Bottom of the lowest band, from local energies, in a simple cubic lattice with space group P2₁3

A particle in the infinite continuum has H = −∇² + V, where

V = C₁ + 6 C₂
C₁ = sin(x + y) + sin(x − y) + cyclic
C₂ = sin x sin y sin z

Lengths are in units of a/2π and energies of (2πħ/a)²/2m, for a cube of side a. Reciprocal vectors G = (h, j, l) have integer entries, and |G|² = h² + j² + l². Bound the least energy E₀, which is measured from V's mean. “+ cyclic” adds the two images, under x → y → z → x, of all the terms before it in its sum.

Bounds are rounded outwards (lower ones down, upper ones up). Percentages come from the printed numbers.

Term by term V ≥ −(1×6 + 6×1) = −12, and subdividing the cell proves V ≥ v = −6.93. To improve on E₀ ≥ −6.93, write H = (∇ + ∇S)†·(∇ + ∇S) + ε, with S real and periodic. Here ε = V + ∇²S − |∇S|² is the local energy of exp(−S). The first term is nonnegative and annihilates exp(−S), so min ε ≤ E₀ ≤ max ε (Barta).

Build S from C₁ and C₂. Each symmetrized wave C below has −∇²C = tC, so its coefficient in ∇Cᵢ·∇Cⱼ is that in CᵢCⱼ times (tᵢ + tⱼ − t)/2.

wave | t | size at most
C₁ | 2 | 6
C₂ | 3 | 1
C₃ = cos 2x + cos 2y + cos 2z | 4 | 3
C₄ = cos(2x + y) − cos(2x − y) + cyclic | 5 | 6
C₅ = sin 2x cos y sin z + cyclic | 6 | 3
C₆ = cos(2x + 2y) + cos(2x − 2y) + cyclic | 8 | 6
C₇ = cos 2x sin 2y sin z + cyclic | 9 | 3
C₈ = cos 2x cos 2y cos 2z | 12 | 1

C₁² = 3 + 4 C₅ − (1/2) C₆, so |∇C₁|² = 6 − 4 C₅ + C₆
C₁C₂ = −(1/4) C₄ − (1/2) C₇, so ∇C₁·∇C₂ = C₇
C₂² = 1/8 − (1/8) C₃ + (1/16) C₆ − (1/8) C₈, so |∇C₂|² = 3/8 − (1/8) C₃ − (1/16) C₆ + (3/8) C₈

For S = s₁C₁ + s₂C₂, ε has mean −6 s₁² − 0.375 s₂², and its terms include C₁ times 1 − 2 s₁ and C₂ times 6 − 3 s₂.

The coefficients 0.5 and 2 would make ∇²S cancel V. Tuned for a term-by-term estimate, S = 0.2 C₁ + 0.8 C₂ gives
ε = −0.48 + 0.6 C₁ + 3.6 C₂ + 0.08 C₃ + 0.16 C₅ − 0.32 C₇ − 0.24 C₈.
The waves add up to at most 9.120 in size, so E₀ ≥ −9.60, which is no better than v.

Tuned for the true minimum, S = 0.25 C₁ + 1.2 C₂ gives
ε = −0.915 + 0.5 C₁ + 2.4 C₂ + 0.18 C₃ + 0.25 C₅ + 0.0275 C₆ − 0.6 C₇ − 0.54 C₈.
At (π/2, π/2, 3π/2), ε ≈ −3.15, and subdivision proves −3.18 ≤ ε ≤ 3.0 everywhere.

Since min ε is concave in S, it can be maximized numerically, and then proved by subdivision. The listed waves join S in order of their terms' sizes in the last ε above. The shortfall is measured from the upper end of −2.350 ≤ E₀ ≤ −2.349, which Ritz's method and a Schur complement give in 605 fully symmetric functions (the ground state is positive, so it has that symmetry).

waves in S | rounded coefficients of C₁, C₂ | E₀ ≥ | relative shortfall | time
C₁ and C₂ | 0.25, 1.2 | −3.17 | 35% | 0.3 s
+ C₅, C₇ | 0.31, 1.4 | −3.03 | 29% | 1.1 s
+ C₃, C₄, C₆, C₈ | 0.30, 1.6 | −2.64 | 12% | 0.6 s
+ 8 more from the previous row's ε | 0.33, 1.7 | −2.53 | 7.7% | 0.98 s

Second-order perturbation theory gives −1²×3/2 − 6²×(1/8)/3 ≈ −3.000, which is provably too low, by about 28% of |E₀|.

Scale V by λ, and compare the first row's bound and relative shortfall with those of the Schur complement on the 4 functions of least t, which lowers λV among the rest to a floor proved afresh for each λ. Barta's bounds use the unrounded coefficients.

λ | E₀ at most | floor of λV | rounded coefficients in S | Barta | Schur
0.25 | −0.1826 | −1.74 | 0.10, 0.44 | −0.359 (97%) | −0.1870 (2.4%)
1 | −2.349 | −6.93 | 0.25, 1.2 | −3.17 (35%) | −4.45 (89%)
4 | −17.5 | −27.8 | 0.53, 2.8 | −18.9 (8.0%) | −29.9 (71%)
16 | −89.9 | −111 | 1.1, 6.1 | −91.7 (2.0%) | −133.1 (48%)

Barta's bound is the higher only at λ = 1, 4 and 16.